Temple and Schur bounds for Mn₄ as a square

All 4 sites are Mn³⁺ (s = 2). H = Σ J Sᵢ·Sⱼ over 4 bonds (model values, cm⁻¹):
J = 16 on 3–4
J = 12 on 1–4
J = 7 on 2–3
J = 6 on 1–2
Bound E(S), the lowest energy of total spin S, and find the ground state's spin.

Bounds are rounded outwards (lower ones down, upper ones up), and the squared elements w and the terms of Schur's sum are rounded up. Errors and differences come from the printed numbers.

With S(…) summing spins, H is H₀ = 12 S(1,3)·S₄ + 6 S(1,3,4)·S₂ plus V = S₂·S₃ − 6 S₂·S₄ + 4 S₃·S₄. If S(1,3) and S(1,3,4) have spins a and b, H₀ has Kambe's levels ε = −6 a(a+1) + 3 b(b+1) + 3 S(S+1) − 54. Piece by piece,
  S₃·S(2,4) ≥ −2×(4 + 1) = −10
  −6 S₂·S₄ ≥ −6×2×2 = −24
  3 S₃·S₄ ≥ −3×2×(2 + 1) = −18
Pairs in several pieces get their full J: 3 + 1 = 4 on 3–4. So V ≥ −10 − 24 − 18 = −52.

By Weyl, a sector's nth level is at least its nth ε − 52; ρ is this bound for n = 2. Its first Kambe state has ⟨H⟩ = η ≥ E, where each bond of V adds J × projection factors × the dot product of the groups it joins. V's squared elements w to other states follow from 6j symbols, and only nonzero ones are listed. Temple gives E ≥ η − Σw/(ρ − η) if η < ρ. The Schur complement gives E ≥ L if L < ρ and Σ w/(ε − 52 − L) ≤ η − L.

S = 0, 5 multiplets: (a, b) = (4, 2) at ε = −156, (3, 2) at −108, (2, 2) at −72, (1, 2) at −48, …
  η = −156 + 1×(5/6)×(−6) − 6×(−2/3)×(−6) + 4×(1/2)×(−10) = −205, and ρ = −160.
  To (3, 2) at −108: w = (1 − 4)²×9/7 < 11.58
  Temple: E ≥ −205 − 11.58/45 ≥ −205.258.
  Schur: L = −205.256 works, as 11.58/45.256 ≤ 0.2559 ≤ 0.256.

S = 1, 12 multiplets: (a, b) = (4, 2) at ε = −150, (4, 3) at −132, (3, 1) at −114, (3, 2) at −102, …
  η = −150 + 1×(5/6)×(−5) − 6×(−2/3)×(−5) + 4×(1/2)×(−10) = −1165/6, between −194.1667 and −194.1666, and ρ = −184.
  To (4, 3) at −132: w = (1 + 2×6)²×5/9 < 93.89
  To (3, 1) at −114: w < 1.158
  To (3, 2) at −102: w = (5×1 − 6×4)²×1/28 < 12.9
  To (3, 3) at −84: w < 0.009524
  Temple: E ≥ −194.1667 − 107.957524/10.1666 ≥ −204.786, worse than Weyl's −202.
  Schur: L = −200.256 works, as 93.89/16.256 + 1.158/34.256 + 12.9/46.256 + 0.009524/64.256 ≤ 5.7758 + 0.0339 + 0.2789 + 0.0002 = 6.0888 ≤ 6.0893.

Diagonalization certifies −205.141317 ≤ E(0) ≤ −205.141316. Errors from that upper end, relative to η − E ≈ −205 + 205.141316 = 0.141316, with Schur and Ritz keeping the lowest Kambe states exactly:
  Weyl: ≥ −208 (2023%)
  Temple: ≥ −205.258 (83%)
  1 state: ≥ −205.256 (81%), ≤ −205 (100%)
  2 states: ≥ −205.14166 (0.24%), ≤ −205.14087 (0.32%)
  3 states: ≥ −205.141318 (<0.01%), ≤ −205.141315 (<0.01%)
Second-order perturbation theory, −205 − 11.58/48 ≈ −205.241, is too low by 71% of η − E.

For other spins Weyl gives E(2) ≥ −190 from (4, 2), E(3) ≥ −172 from (4, 2), E(4) ≥ −148 from (4, 2), and no less for the rest. So S = 0 is lowest, by between −200.256 + 205.141316 = 4.885316 and −194.1666 + 205.141317 = 10.974717 cm⁻¹.